Pairing of 22 active neutrons in the orbits above ²⁰⁸Pb: quasi-spin bounds

Above a frozen core, the model keeps five levels (g9/2, i11/2, j15/2, d5/2, s1/2) at ε = 0, 0.8, 1.4, 1.6, 2 MeV, with room for Ω = 5, 6, 8, 3, 1 time-reversed pairs. All 22 neutrons are paired (seniority 0). With p_j pairs in level j, and S₊ = Σ S_j₊ creating a pair in any state,
H = 1.6 p₂ + 2.8 p₃ + 3.2 p₄ + 4 p₅ − G S₊S₋, G = 0.4 MeV.
Bound the lowest energy E in this sector.

Bounds are rounded outwards (lower ones down, upper ones up), and the terms that go into them to the safe side. Gaps come from the printed numbers, unless stated otherwise.

The levels are quasi-spins 5/2, 3, 4, 3/2, 1/2, with S_j₊S_j₋ = p_j(Ω_j − p_j + 1). The Fermi sea p = (5, 6, 0, 0, 0) gives E ≤ 9.6 − 0.4·(5·1 + 6·1) = 5.2. The total quasi-spin is ≤ 23/2, so its Casimir gives S₊S₋ ≤ 11·13 = 143 and E ≥ 9.6 − 0.4·143 = −47.6. The state φ that attains 143 fills each level to 11/23, and has energy (11/23)·45.6 − 57.2 ≤ −35.3.

Cauchy–Schwarz. With weights w = 0.22, 0.26, 0.32, 0.13, 0.07 of sum 1, S₊S₋ ≤ Σ S_j₊S_j₋/w_j, so H ≥ Σ f_j(p_j) with convex f_j:
f₁ = −(0.4/0.22) p(6 − p), increments −9.1, −5.5, −1.8, 1.8, 5.5
f₂ = 1.6 p − (0.4/0.26) p(7 − p), increments −7.6, −4.6, −1.5, 1.6, 4.7, 7.8
f₃ = 2.8 p − (0.4/0.32) p(9 − p), increments −7.2, −4.7, −2.2, 0.3, 2.8, 5.3, 7.8, 10.3
f₄ = 3.2 p − (0.4/0.13) p(4 − p), increments −6.0, 0.1, 6.3
f₅ = 4 p − (0.4/0.07) p(2 − p), increments −1.7
The 11 smallest increments end at −1.5 (next: 0.1) and give p = (3, 3, 3, 1, 1), so E ≥ −16.37 − 13.67 − 14.1 − 6.04 − 1.72 ≥ −51.9.

Schur complement. The state φ draws 11 of 23 places without replacement, so its energy variance is (11·12/22)·[124.8/23 − (45.6/23)²] ≤ 8.98. Orthogonal to φ the quasi-spin is ≤ 21/2, so S₊S₋ ≤ 10·12 and H ≥ 9.6 − 0.4·120 = −38.4. With φ's energy rounded down, the lower root of (−35.4 − E)(−38.4 − E) = 8.98 gives E ≥ −40.26.

Two-level pieces. Write H as a sum of four pieces, each with one step of the spectrum and a share of G, so that E is at least the sum of their minima. With q pairs above level k, a piece is tridiagonal in q, for two quasi-spins that Perron–Frobenius makes maximal.
k | piece | quasi-spins | q | lowest ≥
1 | 1.6 q − 0.168 S₊S₋ | 5/2, 9 | 6 to 11 | −10.923
2 | 1.2 q − 0.16 S₊S₋ | 11/2, 6 | 0 to 11 | −16.580
3 | 0.4 q − 0.04 S₊S₋ | 19/2, 2 | 0 to 4 | −5.100
4 | 0.8 q − 0.032 S₊S₋ | 11, 1/2 | 0 to 1 | −4.364
Piece 1 has diagonal (−4.344, −4.256, −3.496, −2.064, 0.04, 2.816) and off-diagonal −0.168·(√420, √704, √810, √720, √440). Shifted by 10.923, its pivots are 6.58, 4.87, 3.34, 2.02, 0.904, 0.0084 > 0.
Piece 3 has diagonal (−3.96, −3.76, −3.4, −2.88, −2.2) and off-diagonal −0.04·(√396, √600, √594, √384). Shifted by 5.100, its pivots are 1.14, 0.784, 0.476, 0.223, 0.14 > 0.
Piece 4 has diagonal (−4.224, −3.392) and off-diagonal −0.032·(√132). Shifted by 4.364, its pivots are 0.140, 0.0065 > 0.
Summing all four, E ≥ −36.97.

Barta. No off-diagonal element of H is positive, so E is at least the least local energy Hψ/ψ of any ψ > 0. With the amplitude Π x_j^p_j on each placement of the 11 pairs, Hψ/ψ = Σ 2ε_j p_j − G[11 + (Σ p_j/x_j)(Σ (Ω_j − p_j) x_j)]. For x = 1, 0.857, 0.745, 0.717, 0.664, the five lowest of the 292 fillings p and the highest are
(5, 0, 6, 0, 0): 16.8 − 0.4·(11 + 13.054·9.447) ≥ −36.93
(5, 6, 0, 0, 0): 9.6 − 0.4·(11 + 12.002·8.775) ≥ −36.93
(0, 0, 8, 3, 0): 32 − 0.4·(11 + 14.923·10.806) ≥ −36.91
(0, 0, 8, 2, 1): 32.8 − 0.4·(11 + 15.034·10.859) ≥ −36.91
(0, 0, 7, 3, 1): 33.2 − 0.4·(11 + 15.0861·10.887) ≥ −36.90
(0, 6, 1, 3, 1): 26 − 0.4·(11 + 14.034·10.215) ≥ −35.75
So E ≥ −36.93.

The projected BCS state (S₁₊ + 0.84 S₂₊ + 0.74 S₃₊ + 0.71 S₄₊ + 0.65 S₅₊)¹¹|0⟩/11! has a squared norm of about 15110, the t¹¹ coefficient of (1 + t)⁵ (1 + 0.7056 t)⁶ (1 + 0.5476 t)⁸ (1 + 0.5041 t)³ (1 + 0.4225 t). It has ⟨p⟩ ≈ 2.94, 2.99, 3.46, 1.23, 0.368 and, from unrounded values, Σ 2ε_j⟨p_j⟩ ≤ 19.9019 and ⟨S₊S₋⟩ ≥ 140.6648, so E ≤ 19.9019 − 0.4·140.6648 ≤ −36.364. Barta's least and greatest local energies Hψ/ψ for a converged ψ > 0 (292 components, 20 ms) give −36.365 ≤ E ≤ −36.364, with ⟨p⟩ ≈ 2.95, 3.00, 3.45, 1.23, 0.367. That upper bound is a gain of 41.564 MeV on the sea, which this projected state matches to these digits.

The column G = 0.4 gives the gap from each lower bound above to −36.364, as a share of that gain. The other two use their own gains, and retuned, unrounded bounds.
method | G = 0.1 | G = 0.4 | G = 1.6 | time
Casimir | 184% | 27% | 6.0% | <1 ms
Cauchy–Schwarz | 70% | 37% | 31% | 50 ms
Schur | 153% | 9.4% | 0.058% | <1 ms
two-level pieces | 28% | 1.5% | 0.080% | 60 ms
Barta | 27% | 1.4% | 0.075% | 30 ms